The vertical singlet–triplet gap of acrylonitrile, by partitioning

Acrylonitrile, C₃H₃N, is the planar all-trans zigzag CH₂–CH(CN), numbered 1 to 2 in that order, with C3–N4 on C2. Its chain bonds lie in the yz plane at ±30° to +y, with the even atoms towards +z, and all its angles are 120° (180° at a triple bond), with the zigzag continued by the CN on C2. It has C1–C2 = 1.34, C2–C3 = 1.43, C3–N4 = 1.16 and C–H = 1.09 Å. Ĥ is the Coulomb Hamiltonian of 4 π electrons (24 more are frozen) in 4 orbitals: π₁² π₂² of Hartree–Fock (RHF) in cc-pVDZ, and the 2 virtual π combinations closest to the STO-3G space. Its rounded integrals define a finite-basis problem, not the continuum one. Energies are in mEh, with totals counted from E(RHF) = −169.780 Eh. The Fock levels are π₁ −516 (40% on C3), π₂ −393 (36% on C1), π₃ 186 (46% on C1) and π₄ 403 (42% on C3). Percentages are uncertified weights of orbitals on atoms and, below, of vectors in excitations i → a of the RHF determinant (only the largest are listed). The active orbitals are then relaxed to minimize the mean energy of the two states below (CASSCF), and keep their names.

Bound G = E(triplet) − E(singlet) between the lowest states of each spin in these orbitals (labels in Cs), from growing sets of perturbatively selected configurations. Bounds are rounded outwards. Widths are taken from the printed bounds; other table entries, intermediate steps and diagnostics use unrounded values.

As an exception, the bounds on G come from the printed bounds on the two energies. The Ritz bound U is rounded up.

Each set starts from the heaviest configuration in its spin's lowest state, as found by an untimed diagonalization. The kept configurations give a Ritz bound U, with residual r. Replacing Ĥ's block among the others by anything smaller gives a lower bound, as a small Schur complement. Two choices are a flat floor q, and a scaled diagonal U + κ(D − U), with D each configuration's mean energy. The best q and κ are found from that whole block, and proved by Cholesky factorizations. For small r, the scaled bound is usually about U − e₂/κ, where e₂ = Σr²/(D − U) is the second-order correction.

The singlet (20 ¹A′ states) starts from RHF's occupations. Its largest second-order terms are 14.8 (π₂² → π₃²), 13.3 (π₁ π₂ → π₃ π₄) and 5.55 (π₁² → π₄²). With a residual norm of 200.41 and q = 261, the flat bound is 131.67 − √(129.33² + 200.41²) ≈ −106.9.
kept | ms | U | ‖r‖ | q | flat bound | e₂ | κ | scaled bound | state that limits κ
1 | 5 | 2.4 | 200 | 261 | −106.9 | 47.4 | 0.39 | −90.9 | 20% π₂² → π₃²
2 | 4 | −12.0 | 190 | 303 | −103.3 | 36.1 | 0.47 | −80.7 | 18% π₁ π₂ → π₃²
4 | 4 | −32.3 | 144 | 306 | −92.9 | 18.9 | 0.57 | −66.5 | 26% π₁ π₂ → π₃²
5 | 4 | −41.5 | 93.2 | 306 | −69.2 | 8.21 | 0.58 | −56.7 | 27% π₁ π₂ → π₃²
7 | 5 | −46.4 | 79.4 | 309 | −66.3 | 5.59 | 0.67 | −55.4 | 34% π₁ π₂ → π₃²
9 | 4 | −48.5 | 72.1 | 314 | −67.4 | 4.18 | 0.77 | −54.7 | 48% π₂ → π₃
With 7 kept, the scaled bound is 2.4 under the uncertified −53.027, and the flat one 13. Plain U − e₂ is no bound: with 1 kept it gives −45.0, above that −53.027.

The triplet (15 ³A′ states) starts from π₂ → π₃. Its largest second-order terms are 33.5 (π₁ → π₄), 7.51 (π₁ → π₃) and 6.87 (π₂ → π₄). With a residual norm of 184.46 and q = 199, the flat bound is 179.09 − √(19.91² + 184.46²) ≈ −6.5.
kept | ms | U | ‖r‖ | q | flat bound | e₂ | κ | scaled bound | state that limits κ
1 | 4 | 159.2 | 184 | 199 | −6.5 | 76.8 | 0.17 | 14.2 | 59% π₁ → π₃
2 | 4 | 128.6 | 149 | 208 | 14.4 | 29.8 | 0.29 | 54.1 | 56% π₁ → π₃
3 | 4 | 126.0 | 151 | 379 | 54.5 | 29.6 | 0.51 | 72.9 | 32% π₁ π₂ → π₃²
4 | 4 | 119.7 | 151 | 401 | 53.1 | 25.5 | 0.52 | 75.0 | 33% π₁ π₂ → π₃²
5 | 3 | 112.7 | 134 | 401 | 58.1 | 18.8 | 0.53 | 78.6 | 33% π₁ π₂ → π₃²
9 | 4 | 98.7 | 72.4 | 436 | 80.4 | 6.77 | 0.62 | 86.8 | 36% π₁ π₂ → π₃²
With 5 kept, the scaled bound is 12 under the uncertified 90.560, and the flat one 32. Plain U − e₂ is no bound: with 2 kept it gives 98.8, above that 90.560.

Row by row, with the better lower bound, G lies in [11.8, 250.1], [66.1, 209.3], [105.2, 192.5], [116.5, 176.4], [125.0, 168.1] and [135.3, 153.4]. The last is [3.68, 4.18] eV, with a width of 13% of the uncertified |G| = 143.6 mEh. In this space the singlet is lower, as row 1 is the first to show.

Varying C2–C3, with new orbitals and 45% to 60% kept:
C2–C3 | singlet | energy | triplet | energy | G
1.30 Å | ¹A′, 92% RHF's occupations | [−35.7, −31.2] | ³A′, 89% π₂ → π₃ | [93.9, 103.6] | [125.1, 139.3]
1.43 Å | ¹A′, 92% RHF's occupations | [−54.7, −48.5] | ³A′, 85% π₂ → π₃ | [86.8, 98.7] | [135.3, 153.4]
1.60 Å | ¹A′, 92% RHF's occupations | [−42.4, −32.7] | ³A′, 81% π₂ → π₃ | [111.2, 122.0] | [143.9, 164.4]
1.70 Å | ¹A′, 92% RHF's occupations | [−23.1, −15.6] | ³A′, 80% π₂ → π₃ | [128.2, 141.2] | [143.8, 164.3]